Error bounds on the occupation of 5σ in triplet LiN

LiN has a bond of 1.86 Å, with z pointing from Li to N. Ĥ is the Coulomb Hamiltonian of 6 electrons (4 more are frozen) in 10 orbitals: 3σ² 4σ² 1π² of Hartree–Fock (ROHF) in cc-pVTZ, and the 6 virtual combinations with the largest summed exchange integrals with them. Its rounded integrals define a finite-basis problem, not the continuum one. Energies are in mEh, with totals counted from E(ROHF) = −61.829 Eh. The spin-averaged Fock levels are 3σ −826 (88% on N), 4σ −305 (96% on N), 1π −61 (95% on N), 5σ 2921, 2π 3136, 6σ 3235 and 1δ 3291. Percentages are uncertified weights of orbitals on atoms and, below, of vectors in excitations i → a of the ROHF determinant (only the largest are listed).

ψ is the lowest of 1746 ³A₂ states (in C₂v), and A is the occupation of 5σ, the number of electrons in that orbital. Operators are projected on these states. Enclose ⟨A⟩ in ψ from the means E, a and standard deviations σ, Δ of Ĥ, A in trial states φ: configuration interaction truncated by excitation rank. A sharp floor under the second level may be used. Bounds are rounded outwards. Widths are taken from the printed bounds; other table entries, intermediate steps and diagnostics use unrounded values.

As an exception, ratios quoted in the text come from the printed numbers. Bounds on sin θ are rounded up, and the worst-case cos θ down.

The one-electron matrix of A has the rounded eigenvalues 0 (×9), 1. Filling the unrounded ones from either end with 4 up spins and 2 down spins gives A₋ = 0 ≤ A ≤ A₊ = 2. The determinant is an eigenstate of A, with Δ = 0, and its σ² = 497² is 16% 3σ → 1δ, 14% 4σ 1π → 2π 1δ and 11% 3σ 4σ → 1π 2π. The second ³A₂ level (95% 4σ → 5σ), rounded down, is β = 2583. A verified Cholesky factorization of Ĥ − β plus a rank-one term proves that only ψ lies below it (this step needs the whole matrix, and is not timed below).

Write ψ = φ cos θ + χ sin θ, with χ ⊥ φ. Any admixture of levels above β adds to the spread of φ's energy, so (Temple, Eckart) tan θ ≤ σ/(β − E), which for CIS is 457.3/(2583 + 9.6): at worst, sin θ = 0.174 and cos θ = 0.9847. If B ⪰ 0 has mean b in φ, Cauchy–Schwarz gives ⟨B⟩ ≥ ⟨ψ|B|φ⟩²/b ≥ (b cos θ − Δ sin θ)²/b for a positive bracket (Weinhold). Here a = 0.001 and Δ = 0.02734. For B = A the bracket is 0.001×0.9847 − 0.02734×0.174 = −0.004, which adds nothing to A₋. For B = 2 − A the bracket is 1.999×0.9847 − 0.02734×0.174 = 1.964, so ⟨A⟩ ≤ 2 − 1.964²/1.999 ≈ 0.071.

The same steps for each trial state, with the milliseconds taken to find it, give:
φ | dimension | ms | E | σ | a | Δ | sin θ ≤ | lower | upper
ROHF | 1 | <0.1 | 0.0 | 497 | 0.000 | 0 | 0.190 | A₋ | 0.072
CIS | 21 | 0.2 | −9.6 | 457 | 0.001 | 0.0273 | 0.174 | A₋ | 0.071
CISD | 162 | 0.9 | −46.8 | 56.4 | 0.0018 | 0.0506 | 0.0215 | 0.0002 | 0.0049
CISDT | 654 | 16 | −47.1 | 30.1 | 0.0018 | 0.0510 | 0.0115 | 0.0008 | 0.0033
CISDTQ | 1350 | 160 | −47.1 | 1.96 | 0.00184 | 0.0511 | 0.000745 | 0.00176 | 0.00192
CISDTQ5 | 1698 | 320 | −47.1 | 0.556 | 0.001841 | 0.0511 | 0.000212 | 0.001819 | 0.001863

The width at CISDTQ5 is 2.4% of 0.00184, the distance from ROHF's 0 to the uncertified true 0.00184.

Diagonalization (uncertified) gives E₀ = −47.13 and ⟨A⟩ = 0.0018412, and locates the slack. For some of the trial states, the table compares the bound on sin θ that an exact E₀ would allow with the true value, and then shows what the error χ is made of and how much it changes ⟨A⟩:
φ | E − E₀ | Eckart's √((E − E₀)/(β − E₀)) | true sin θ | χ | unsigned cosine of χ and (A − a)φ | linear term, sin 2θ ⟨χ, Aφ⟩ | ⟨A⟩ − a
CIS | 38 | 0.12 | 0.085 | 99% doubles | 0.020 | −9.1×10⁻⁵ | 0.0011
CISD | 0.32 | 0.012 | 0.0058 | 77% triples | 0.043 | 2.5×10⁻⁵ | 3.8×10⁻⁵
CISDT | 0.079 | 0.0055 | 0.0027 | 99% quadruples | 0.022 | 6.1×10⁻⁶ | 9.6×10⁻⁶
CISDTQ | 0.00025 | 0.00031 | 0.00013 | 94% 5-fold excitations | 0.0032 | 4.1×10⁻⁸ | 5.2×10⁻⁸
CISDTQ5 | 1.6×10⁻⁵ | 7.9×10⁻⁵ | 2.9×10⁻⁵ | 99.8% 6-fold excitations | 0.0013 | 3.9×10⁻⁹ | 4.8×10⁻⁹

At CISD, the bound on sin θ is 3.7 times the truth: it allows for an error only 2630 above E₀, while the root-mean-square excitation is 9750. For CISD, (A − a)φ is 75% doubles and χ mainly triples, and taking the two as parallel overstates the linear term 23-fold.

With CISDTQ5's sin θ ≤ 0.000212, other observables are bounded too:
observable | range | ROHF | a | Δ | lower | upper
kinetic energy, ½Σp² over the 6 active electrons (in Eh) | [7.4, 46.2] | 10.3399 | 10.4035 | 5.63 | 10.4010 | 10.4059
dipole moment μ_z, Σqz over all charges q, about the centre of nuclear charge (in D) | [−17.4, 2.5] | −7.1857 | −7.1911 | 3.15 | −7.1925 | −7.1897

Varying Li–N, with new orbitals, CISDTQ5 gives:
Li–N | β − E | σ | sin θ ≤ | range | a | Δ | lower | upper
1.60 Å | 2744 | 0.566 | 0.000207 | [0, 2] | 0.001151 | 0.0439 | 0.001133 | 0.001170
1.86 Å | 2630 | 0.556 | 0.000212 | [0, 2] | 0.001841 | 0.0511 | 0.001819 | 0.001863
2.20 Å | 2522 | 0.534 | 0.000212 | [0, 2] | 0.002757 | 0.0603 | 0.002731 | 0.002783
2.50 Å | 2373 | 0.514 | 0.000217 | [0, 2] | 0.003662 | 0.0700 | 0.003632 | 0.003693
3.00 Å | 1620 | 0.565 | 0.000350 | [0, 2] | 0.00677 | 0.104 | 0.00669 | 0.00685

So ⟨A⟩ rises at each step from 1.60 Å to 3.00 Å.